The best order of 6 unequal ions in a linear harmonic trap

6 classical particles move on the x axis: 3 of kind A (charge q = 2, trap energy x²), 2 of kind B (charge q = 3, trap energy 1.5x²) and 1 of kind C (charge q = 6, trap energy 3x²). A pair at distance r adds qq′/r. Find the order in the ground state, and enclose its energy E₀.

Bounds, including the cost of other orders, are rounded outwards (lower ones down, upper ones up), and the closest rival's energy down and its slack up. Percentages come from the printed bounds.

Clusters first. Write each trap energy as kx²/2. The k total 18, so Lagrange's identity bounds the trap energy below by Σ_pairs kk′r²/36, and each pair can be minimized alone.
pair | number | energy | best r | minimum
AA | 3 | (1/9)r² + 4/r | 2.621 | 2.2894
AB | 6 | (1/6)r² + 6/r | 2.621 | 3.4341
AC | 3 | (1/3)r² + 12/r | 2.621 | 6.8683
BB | 1 | (1/4)r² + 9/r | 2.621 | 5.1512
BC | 2 | (1/2)r² + 18/r | 2.621 | 10.3024
So E₀ ≥ 73.83. The sum of a triple's three such pair energies has the minimum (certified as below) AAA 7.663 (×1), ABA 10.096 (×6), ACA 17.179 (×3), ABB 13.313 (×3), ACB 22.241 (×6), BCB 28.081 (×1). Each pair lies in 4 triples, and dividing the total by 4 gives E₀ ≥ 80.31. The 15 clusters of 4, divided by 6, give 86.07. The 6 clusters of 5, divided by 4, give 90.49.

In a fixed order each pair energy is convex in x′ − x, so it lies above its tangent at trial positions, a constant force qq′/r². The particles then decouple. With G the net force on one from the others, minimizing kx²/2 − Gx gives E ≥ E_trial − Σ (kx − G)²/(2k) for that whole order. Take AABCBA at −3.18, −2.13, −1.08, 0.35, 1.86, 3.09. For each later particle, a row gives the distance, the pair energy and the force on that particle.
A₁ | 1.05, 3.80952, 3.628 | 2.1, 2.85714, 1.361 | 3.53, 3.39943, 0.963 | 5.04, 1.19048, 0.236 | 6.27, 0.63796, 0.102
A₂ | 1.05, 5.71429, 5.442 | 2.48, 4.83871, 1.951 | 3.99, 1.50376, 0.377 | 5.22, 0.76628, 0.147
B₃ | 1.43, 12.58741, 8.802 | 2.94, 3.06122, 1.041 | 4.17, 1.43885, 0.345
C₄ | 1.51, 11.92053, 7.894 | 2.74, 4.37956, 1.598
B₅ | 1.23, 4.87805, 3.966
particle | G | kx | slack
A₁ | −6.29 | −6.36 | 0.0012
A₂ | −4.289 | −4.26 | 0.00021
B₃ | −3.385 | −3.24 | 0.0035
C₄ | 2.224 | 2.1 | 0.0013
B₅ | 5.582 | 5.58 | 6.7×10⁻⁷
A₆ | 6.158 | 6.18 | 0.00012
The rows' pair energies sum to 11.89453 + 12.82304 + 17.08748 + 16.30009 + 4.87805, and the trap adds 31.50390. The minimum for AABCBA is therefore in [94.4807, 94.4871].

trial for AABCBA | lower | upper | gap/E₀
equal spacing 1.3 from −3.45, matched to the equilibrium | 86.4 | 95.9 | 10%
equilibrium rounded to 0.1 | 93.84 | 94.56 | 0.76%
equilibrium rounded to 0.01 | 94.4807 | 94.4871 | 0.0068%
equilibrium rounded to 0.001 | 94.486387 | 94.486404 | 1.8×10⁻⁵%
Measured from the final upper bound, the cluster bounds leave 22%, 15%, 8.9% and 4.2%.

The closest rival, AACBBA, taken at −3.12, −2.05, −0.67, 0.76, 1.93, 3.13, has the unbalanced forces 0.011, 0.005, 0.024, 0.038, −0.105, 0.057, so it can't go below its energy less its slack, 94.5479 − 0.0030 = 94.5449. Certifying all 30 orders (up to reflection) at their equilibria, in interval arithmetic, took 0.05 s. The table has the lowest 14 and the highest two.
rank | order | spacings | E, at least
1 | AABCBA | 1.04, 1.05, 1.44, 1.51, 1.23 | 94.486401
2 | AACBBA | 1.07, 1.38, 1.43, 1.17, 1.21 | 94.5476
3 | ABACBA | 1.20, 1.02, 1.28, 1.50, 1.23 | 94.623
4 | AABCAB | 1.04, 1.05, 1.43, 1.34, 1.15 | 94.862
5 | AAACBB | 1.04, 0.91, 1.29, 1.47, 1.30 | 94.922
6 | AACBAB | 1.07, 1.38, 1.42, 1.01, 1.12 | 94.985
7 | ABACAB | 1.20, 1.02, 1.27, 1.33, 1.14 | 95.001
8 | AACABB | 1.07, 1.37, 1.26, 1.00, 1.27 | 95.082
9 | ABCAAB | 1.23, 1.50, 1.27, 0.88, 1.11 | 95.085
10 | AABBCA | 1.03, 1.03, 1.10, 1.43, 1.60 | 95.196
11 | ABBACA | 1.20, 1.14, 0.96, 1.27, 1.59 | 95.381
12 | ABABCA | 1.19, 1.00, 0.96, 1.43, 1.59 | 95.399
13 | BAACAB | 1.11, 0.88, 1.26, 1.33, 1.14 | 95.463
14 | AABACB | 1.03, 1.02, 0.97, 1.26, 1.66 | 95.472
29 | BAAABC | 1.09, 0.84, 0.80, 0.93, 1.47 | 97.81
30 | BBAAAC | 1.25, 0.95, 0.80, 0.81, 1.30 | 97.91
The first equilibrium's energy is at most 94.486402. So 94.486401 ≤ E₀ ≤ 94.486402, and the ground state is AABCBA. Any inequivalent order costs at least 0.061 more, about 0.065% of E₀.